A Bose mixture of 4 + 3 particles with masses 1 and 5

In the 3D continuum (ħ = 1), 4 bosons A of mass 1 and 3 bosons B of mass 5 attract through −g/r, with g = 1 for AA, 1 for BB and 4 for AB. Bound the lowest energy E at zero total momentum.

Final and intermediate bounds are rounded outwards (lower ones down, upper ones up). Gaps come from the printed bounds.

1. Sharing the kinetic energy. Give like pairs k = (pᵢ − pⱼ)/2, and unlike ones, with i in A, k = xpᵢ − ypⱼ, where x + y = 1. Each k is conjugate to its pair's separation, so if the kinetic energy is Σ ak², H is a sum of hydrogen atoms, each at least −g²/(4a). Let S and S′ be each species' sum of p², and ±Q its total momentum. Then Σ k² is (4S − Q²)/4 over AA, (3S′ − Q²)/4 over BB, and 3x²S + 4y²S′ + 2xyQ² over AB. Matching the kinetic energy fixes the three a. The best x below comes from a scan.
x = 5/6: (2/19)(4S − Q²)/4 + (2/19)(3S′ − Q²)/4 + (18/95)(25S/12 + S′/9 + 5Q²/18) = S/2 + S′/10,
so E ≥ −(6·1²/(2/19) + 3·1²/(2/19) + 12·4²/(18/95))/4 = −6593/24 ≥ −274.8.

2. Local energy. For ψ > 0, E is at least the least Hψ/ψ (Barta). Take a product of e^(−cr) over pairs, with c = μg and μ the reduced mass. Every 1/r cancels, each pair leaves −c²/(2μ), and each angle leaves −w cos θ, with w the product of the corner's two c over its mass. Maximize each triangle's three angles together. With unit vectors eᵢ along the opposite sides, taken round the triangle, Σ wᵢ cos θᵢ = w₁w₂w₃(Σ 1/wᵢ² − |Σ eᵢ/wᵢ|²)/2. Drop the square, unless one 1/w outweighs the other two: then the maximum is on a line, the two larger w less the smallest. Here c = 1/2 for AA, 5/2 for BB and 10/3 for AB, and the pairs leave −6·(1/4) − 3·(5/4) − 12·(20/3) = −341/4.
Four triangles AAA: w = 1/4, 1/4, 1/4 give at most 3·(1/4)/2 = 0.375
18 triangles AAB: w = 5/3, 5/3, 20/9 give at most ((20/9)·(5/3)/(5/3) + (20/9)·(5/3)/(5/3) + (5/3)·(5/3)/(20/9))/2 ≤ 2.848
Twelve triangles ABB: w = 100/9, 5/3, 5/3 give at most ((100/9)·(5/3)/(5/3) + (100/9)·(5/3)/(5/3) + (5/3)·(5/3)/(100/9))/2 ≤ 11.24
One triangle BBB: w = 5/4, 5/4, 5/4 give at most 3·(5/4)/2 = 1.875
So E ≥ −341/4 − 4·0.375 − 18·2.848 − 12·11.24 − 1.875 ≥ −274.8.

3. Product states. Any state bounds E from above, by −V²/(4T) after the best dilation, where V is its attraction and T its kinetic energy less the centre of mass's. N particles of mass m add N(1/m − 1/19)⟨p²⟩/2 to T. Clouds from e^(−ar) and e^(−br) have ⟨1/r₁₂⟩ = ab(a² + 3ab + b²)/(a + b)³, which is 5a/8 at a = b. For e^(−ar²/2) and e^(−br²/2) it's 2√(ab/(π(a + b))). T is 36/19 of an A's ⟨p²⟩ plus 21/95 of a B's.
With A in e^(−r) and B in e^(−2r), T = 36/19 + (21/95)·4 = 264/95 and V = 6·5·1/8 + 3·5·2/8 + 48·2·(1² + 3·2 + 2²)/3³ ≥ 46.611. So E ≤ −46.611²/(4·(264/95)) ≤ −195.4.
With A in e^(−2r²) and B in e^(−13r²/2), T = 1.5·((36/19)·4 + (21/95)·13) = 2979/190 and V = (2/√π)(6·√2 + 3·√(13/2) + 48·√(52/17)) ≥ 112.93. So E ≤ −112.93²/(4·(2979/190)) ≤ −203.3.

Result: −274.8 ≤ E ≤ −203.3. Relative to the trial state's total binding, 203.3, the gaps are 35.2% (shared kinetic energy at x = 5/6) and 35.2% (local energy). Alone, each species' energy is at least −N²(N − 1)mg²/16 (Hall–Post), or −3 − 45/8 in all, so mixing gains at least 194.6.

Second case. 4 bosons A of mass 1 and 3 bosons B of mass 5 attract through −g/r, with g = 4 for AA, 1 for BB and 2 for AB.

1. Sharing the kinetic energy.
x = 5/6: (2/19)(4S − Q²)/4 + (2/19)(3S′ − Q²)/4 + (18/95)(25S/12 + S′/9 + 5Q²/18) = S/2 + S′/10,
so E ≥ −(6·4²/(2/19) + 3·1²/(2/19) + 12·2²/(18/95))/4 = −7163/24 ≥ −298.5.
x = 0.68: (8986/34445)(4S − Q²)/4 + (270/6889)(3S′ − Q²)/4 + (2375/13778)(1.3872S + 0.4096S′ + 0.4352Q²) = S/2 + S′/10,
so E ≥ −(6·4²/(8986/34445) + 3·1²/(270/6889) + 12·2²/(2375/13778))/4 ≥ −180.8.

2. Local energy. Here c = 2 for AA, 5/2 for BB and 5/3 for AB, and the pairs leave −6·4 − 3·(5/4) − 12·(5/3) = −191/4.
Four triangles AAA: w = 4, 4, 4 give at most 3·4/2 = 6
18 triangles AAB: w = 10/3, 10/3, 5/9 give at most 10/3 + 10/3 − 5/9 ≤ 6.112
Twelve triangles ABB: w = 25/9, 5/6, 5/6 give at most ((25/9)·(5/6)/(5/6) + (25/9)·(5/6)/(5/6) + (5/6)·(5/6)/(25/9))/2 ≤ 2.903
One triangle BBB: w = 5/4, 5/4, 5/4 give at most 3·(5/4)/2 = 1.875
So E ≥ −191/4 − 4·6 − 18·6.112 − 12·2.903 − 1.875 ≥ −218.5.

3. Product states. T is 36/19 of an A's ⟨p²⟩ plus 21/95 of a B's.
With A in e^(−3r) and B in e^(−5r), T = (36/19)·9 + (21/95)·25 = 429/19 and V = 24·5·3/8 + 3·5·5/8 + 24·3·5·(3² + 3·3·5 + 5²)/8³ ≥ 109.92. So E ≤ −109.92²/(4·(429/19)) ≤ −133.7.
With A in e^(−r²) and B in e^(−5r²/2), T = 1.5·((36/19)·2 + (21/95)·5) = 279/38 and V = (2/√π)(24·√1 + 3·√(5/2) + 24·√(10/7)) ≥ 64.801. So E ≤ −64.801²/(4·(279/38)) ≤ −142.9.

Result: −180.8 ≤ E ≤ −142.9. Relative to the trial state's total binding, 142.9, the gaps are 109% (shared kinetic energy at x = 5/6), 26.5% (shared kinetic energy at x = 0.68) and 52.9% (local energy). Alone, each species' energy is at least −N²(N − 1)mg²/16 (Hall–Post), or −48 − 45/8 in all, so mixing gains at least 89.2.

Third case. 4 bosons A of mass 1 and 3 bosons B of mass 5 attract through −g/r, with g = 2 for AA, 3 for BB and 4 for AB.

1. Sharing the kinetic energy.
x = 5/6: (2/19)(4S − Q²)/4 + (2/19)(3S′ − Q²)/4 + (18/95)(25S/12 + S′/9 + 5Q²/18) = S/2 + S′/10,
so E ≥ −(6·2²/(2/19) + 3·3²/(2/19) + 12·4²/(18/95))/4 = −8987/24 ≥ −374.5.
x = 0.8: 0.14375(4S − Q²)/4 + (3/32)(3S′ − Q²)/4 + (95/512)(1.92S + 0.16S′ + 0.32Q²) = S/2 + S′/10,
so E ≥ −(6·2²/0.14375 + 3·3²/(3/32) + 12·4²/(95/512))/4 ≥ −372.5.

2. Local energy. Here c = 1 for AA, 15/2 for BB and 10/3 for AB, and the pairs leave −6 − 3·(45/4) − 12·(20/3) = −479/4.
Four triangles AAA: w = 1, 1, 1 give at most 3·1/2 = 1.5
18 triangles AAB: w = 10/3, 10/3, 20/9 give at most ((10/3)·(10/3)/(20/9) + (10/3)·(20/9)/(10/3) + (10/3)·(20/9)/(10/3))/2 ≤ 4.723
Twelve triangles ABB: w = 100/9, 5, 5 give at most ((100/9)·5/5 + (100/9)·5/5 + 5·5/(100/9))/2 ≤ 12.24
One triangle BBB: w = 45/4, 45/4, 45/4 give at most 3·(45/4)/2 ≤ 16.88
So E ≥ −479/4 − 4·1.5 − 18·4.723 − 12·12.24 − 16.88 ≥ −374.6.

3. Product states. T is 36/19 of an A's ⟨p²⟩ plus 21/95 of a B's.
With A in e^(−4r) and B in e^(−9r), T = (36/19)·16 + (21/95)·81 = 4581/95 and V = 12·5·4/8 + 9·5·9/8 + 48·4·9·(4² + 3·4·9 + 9²)/13³ ≥ 241.86. So E ≤ −241.86²/(4·(4581/95)) ≤ −303.2.
With A in e^(−r²/2) and B in e^(−2r²), T = 1.5·(36/19 + (21/95)·4) = 396/95 and V = (2/√π)(12·√(1/2) + 9·√2 + 48·√0.8) ≥ 72.380. So E ≤ −72.380²/(4·(396/95)) ≤ −314.1.

Result: −372.5 ≤ E ≤ −314.1. Relative to the trial state's total binding, 314.1, the gaps are 19.2% (shared kinetic energy at x = 5/6), 18.6% (shared kinetic energy at x = 0.8) and 19.3% (local energy). Alone, each species' energy is at least −N²(N − 1)mg²/16 (Hall–Post), or −12 − 405/8 in all, so mixing gains at least 251.4.